Hydrogen in a spherical cavity: hypervirial bounds

In atomic units, H = −½∇² − 1/r acts in the 3D continuum region r < 15, with ψ = 0 at r = 15. Use moments of the density to locate E, the lowest level with ℓ = 2, and its force on the wall at r = R = 15, meaning −∂E/∂R at fixed potential. Levels are counted within that sector.

Bounds, including intermediate ones, are rounded outwards (lower ones down, upper ones up), and the e at which the search starts is rounded down. Gaps come from the printed numbers.

With r = 15x and e = 450E, u = r × (radial function) obeys −u″ + Qu = eu, where Q = 6/x² − 30/x. Let ∫u² dx = 1 and w = u′(1)². For g(0) = 0, the commutator with g∂ + ∂g gives ⟨Dg⟩ = g(1)w, where Dg = ½g‴ + 2(e − Q)g′ − Q′g. So
  g = x: w = 2e + 30⟨1/x⟩
  g = x²: w = 4e⟨x⟩ − 12⟨1/x⟩ + 90
  g = x³: w = 6e⟨x²⟩ − 21 + 150⟨x⟩
  g = x⁴: w = 8e⟨x³⟩ − 24⟨x⟩ + 210⟨x²⟩
  g = x⁵: w = 10e⟨x⁴⟩ − 18⟨x²⟩ + 270⟨x³⟩
  g = x⁶: w = 12e⟨x⁵⟩ + 330⟨x⁴⟩
  g = x⁷: w = 14e⟨x⁶⟩ + 33⟨x⁴⟩ + 390⟨x⁵⟩
  g = x⁸: w = 16e⟨x⁷⟩ + 84⟨x⁵⟩ + 450⟨x⁶⟩
If Dg > 0 inside and g(1) ≤ 0, the two sides have opposite signs, so no level has that e. Dg is linear in e, so checking two energies excludes all between. The windows below are placed knowing the levels, from local-energy bounds.

Removing the wall at r = 15 lowers every level, to the Coulomb level n = 2 + 1 = 3, so E ≥ −1²/(2·3²) ≥ −0.05556. The search therefore starts at e = −26.

g = x − 9x² + 100x³ − 366x⁴ + 578x⁵ − 423x⁶ + 119x⁷ has g(1) = 0 and
  x·Dg = e(2x − 36x² + 600x³ − 2928x⁴ + 5780x⁵ − 5076x⁶ + 1666x⁷) + 138 − 2910x + 23784x² − 87264x³ + 156060x⁴ − 135663x⁵ + 46410x⁶.
At e = −26 that is 138 − 2962x + 24720x² − 102864x³ + 232188x⁴ − 285943x⁵ + 178386x⁶ − 43316x⁷, which stays above 0.52 on 0 < x < 1, coming closest near x = 0.15.
At e = −25 that is 138 − 2960x + 24684x² − 102264x³ + 229260x⁴ − 280163x⁵ + 173310x⁶ − 41650x⁷, which stays above 0.19 on 0 < x < 1, coming closest near x = 0.42.
This excludes −26 ≤ e ≤ −25.

g = 2x − 24x² + 205x³ − 766x⁴ + 1414x⁵ − 1389x⁶ + 702x⁷ − 144x⁸ has g(1) = 0 and
  x·Dg = e(4x − 96x² + 1230x³ − 6128x⁴ + 14140x⁵ − 16668x⁶ + 9828x⁷ − 2304x⁸) + 348 − 6465x + 49134x² − 186312x³ + 381780x⁴ − 435204x⁵ + 261684x⁶ − 64800x⁷.
At e = −25 that is 348 − 6565x + 51534x² − 217062x³ + 534980x⁴ − 788704x⁵ + 678384x⁶ − 310500x⁷ + 57600x⁸, which stays above 2.2 on 0 < x < 1, coming closest near x = 0.39.
At e = −23 that is 348 − 6557x + 51342x² − 214602x³ + 522724x⁴ − 760424x⁵ + 645048x⁶ − 290844x⁷ + 52992x⁸, which stays above 0.12 on 0 < x < 1, coming closest near x = 0.45.
This excludes −25 ≤ e ≤ −23.

g = x + 2x² − 82x³ + 1453x⁵ − 4221x⁶ + 5124x⁷ − 2928x⁸ + 651x⁹ has g(1) = 0 and
  x·Dg = e(2x + 8x² − 492x³ + 14530x⁵ − 50652x⁶ + 71736x⁷ − 46848x⁸ + 11718x⁹) + 6 + 1902x − 12300x² − 26154x³ + 392310x⁴ − 1223838x⁵ + 1752408x⁶ − 1216044x⁷ + 332010x⁸.
At e = −11 that is 6 + 1880x − 12388x² − 20742x³ + 392310x⁴ − 1383668x⁵ + 2309580x⁶ − 2005140x⁷ + 847338x⁸ − 128898x⁹, which stays above 0.17 on 0 < x < 1, coming closest near x = 0.62.
At e = −3 that is 6 + 1896x − 12324x² − 24678x³ + 392310x⁴ − 1267428x⁵ + 1904364x⁶ − 1431252x⁷ + 472554x⁸ − 35154x⁹, which stays above 1 on 0 < x < 1, coming closest near x = 0.28.
This excludes −11 ≤ e ≤ −3.

Local-energy bounds show that the lowest level is the only one between e = −23 and −11, with the next Δ ≈ 39.3 higher. For each degree of g, linear programs extend chains of excluded windows inwards from those two values until the steps become small, each aimed part of the way to the known level and checked exactly. On what is left, any g with g(1) = 1 puts w between the extremes of Dg.
degree | new windows | e ≥ | e ≤ | gap/Δ | w ≥ | w ≤ | seconds
4 | 0 | −23 | −11 | 0.31 | 12 | 41 | 0.07
6 | 0 | −23 | −11 | 0.31 | 16 | 41 | 0.09
8 | 8 | −22.3 | −18.4 | 0.099 | 17.9 | 24.8 | 0.2
10 | 10 | −21.5 | −20.3 | 0.031 | 19.3 | 21.2 | 0.4
12 | 12 | −21.040 | −20.963 | 0.0020 | 20.01 | 20.16 | 0.5
14 | 13 | −21.001 | −20.980 | 5.3e-4 | 20.087 | 20.122 | 0.7
16 | 12 | −20.98945 | −20.98870 | 1.9e-5 | 20.1057 | 20.1071 | 0.8
The best of these give −0.0466433 ≤ E ≤ −0.0466415, and the force w/(2R³) = w/6750 lies between 0.00297862 and 0.00297883.

The eigenfunction has e ≈ −20.99, ⟨1/x⟩ ≈ 2.069, ⟨x⟩ ≈ 0.5367 and ⟨x²⟩ ≈ 0.3129 (uncertified), so the first relation reads w ≈ −41.98 + 62.07 ≈ 20.1.